IMS localization for a quartic double well

(a) A particle on the line has H = −d²/dx² + V with V = x⁴ − 9x²/2 + x/2 (ħ²/2m = 1). E₀ is its lowest energy. Bound E₀ from below by treating each well separately.
(b) As in (a), with V = 2x⁴ − 9x² + x/2.

Bounds are rounded outwards (lower ones down, upper ones up), and the cost α′² is rounded up. Gaps and percentages come from the rounded numbers as printed.

(a) Let J₊ = sin α and J₋ = cos α, where α rises linearly from 0 to π/2 across |x| < L. Then H = ΣJ(H − α′²)J. On each piece, −d²/dx² ≥ W′ − W² can use its own W; put U = V + W′ − W². With L = 1/2, the cost inside is α′² = π²/4 < 5/2.

Left piece. W = −2x²/3 − x/6 + 2/3 gives U = 5x⁴/9 − 2x³/9 − 131x²/36 − 11x/18 − 11/18. For x = −1/2 − t with t ≥ 0, U = 5t⁴/9 + 4t³/3 − 89t²/36 − 31t/12 − 83/72, and
  U + 53/12 = (t − 9/8)²(5t²/9 + 31t/12 + 1447/576) + (1/8)(t − 77/96)² + 33/8192 ≥ 0
For |x| ≤ 1/2,
  U + 11/6 = 5x⁴/9 − 2x³/9 − 131x²/36 − 11x/18 + 11/9 = (5/9)x²(x − 1/5)² + (1/2 − x)(659x/180 + 293/120) + 1/720 ≥ 0
The piece's bound is min(−53/12, −11/6 − 5/2) = −53/12.

Right piece. W = x/2 − 1/2 gives U = x⁴ − 19x²/4 + x + 1/4. For x = 1/2 + t with t ≥ 0, U = t⁴ + 2t³ − 13t²/4 − 13t/4 − 3/8, and
  U + 4 = t⁴ + 2t³ − 13t²/4 − 13t/4 + 29/8 = (t − 1)²(t² + 4t + 29/8) + t²/8 ≥ 0
For |x| ≤ 1/2,
  U + 11/8 = x⁴ − 19x²/4 + x + 13/8 = (x + 1/2)[(1/2 − x)[(x + 1/2)(1/2 − x) + 17/4] + 1] ≥ 0
The piece's bound is min(−4, −11/8 − 5/2) = −4. Hence E₀ ≥ −53/12 > −4.42.

Upper bound. The mean energy of any trial state is at least E₀. Take ψ = φ = e^(−3(x + 4/3)²/2), so that ψ′/φ = −3x − 4. Averaging over the normalized φ², x is Gaussian with mean −4/3 and variance 1/6, so ⟨x⟩ = −4/3, ⟨x²⟩ = 35/18 and ⟨x⁴⟩ = 1627/324. Then
  kinetic = ⟨9x² + 24x + 16⟩ = 35/2 − 32 + 16 = 3/2
  potential = ⟨x⁴ − 9x²/2 + x/2⟩ = 1627/324 − 35/4 − 2/3 = −356/81
and E₀ ≤ 3/2 − 356/81 = −469/162 < −2.89.

So −4.42 ≤ E₀ ≤ −2.89, a gap of 54% of the zero-point energy (2.82). Numerically (uncertified) E₀ ≈ −3.000. On the same scale the lower bound misses it by 50%, and the upper by 3.9%. One quadratic W for the whole line would reach about −4.96 (uncertified).

(b) With L = 1/2, the cost inside is α′² = π²/4 < 5/2.

Left piece. W = −11x²/8 − 5x/8 + 7/4 gives U = 7x⁴/64 − 55x³/32 − 293x²/64 − x/16 − 59/16. For x = −1/2 − t with t ≥ 0, U = 7t⁴/64 + 31t³/16 − 235t²/128 − 203t/64 − 4689/1024, and
  U + 91/12 = (t − 1)²(7t²/64 + 69t/32 + 297/896) + (57/28)(t − 55/48)² ≥ 0
For |x| ≤ 1/2,
  U + 203/40 = (1/2 − x)[(x + 1/2)[(x + 1/2)(227/128 − 7x/64) + 469/128] + 63/128] + 19/5120 ≥ 0
The piece's bound is min(−91/12, −203/40 − 5/2) = −91/12.

Right piece. W = x² − x/2 − 1 gives U = x⁴ + x³ − 29x²/4 + 3x/2 − 3/2. For x = 1/2 + t with t ≥ 0, U = t⁴ + 3t³ − 17t²/4 − 9t/2 − 19/8, and
  U + 57/8 = t⁴ + 3t³ − 17t²/4 − 9t/2 + 19/4 = (t − 1)²(t² + 5t + 19/4) ≥ 0
For |x| ≤ 1/2,
  U + 25/6 = x⁴ + x³ − 29x²/4 + 3x/2 + 8/3 = x²(x + 1/2)² + (x + 1/2)(21/4 − 15x/2) + 1/24 ≥ 0
The piece's bound is min(−57/8, −25/6 − 5/2) = −57/8. Hence E₀ ≥ −91/12 > −7.584.

Upper bound. Take ψ = φ = e^(−2(x + 11/8)²), so that ψ′/φ = −4x − 11/2. Averaging over the normalized φ², x is Gaussian with mean −11/8 and variance 1/8, so ⟨x⟩ = −11/8, ⟨x²⟩ = 129/64 and ⟨x⁴⟩ = 20641/4096. Then
  kinetic = ⟨16x² + 44x + 121/4⟩ = 129/4 − 121/2 + 121/4 = 2
  potential = ⟨2x⁴ − 9x² + x/2⟩ = 20641/2048 − 1161/64 − 11/16 = −17919/2048
and E₀ ≤ 2 − 17919/2048 = −13823/2048 < −6.749.

So −7.584 ≤ E₀ ≤ −6.749, a gap of 21% of the zero-point energy (4.05). Numerically (uncertified) E₀ ≈ −6.8252. On the same scale the lower bound misses it by 19%, and the upper by 1.9%. One quadratic W for the whole line would reach about −10.018 (uncertified).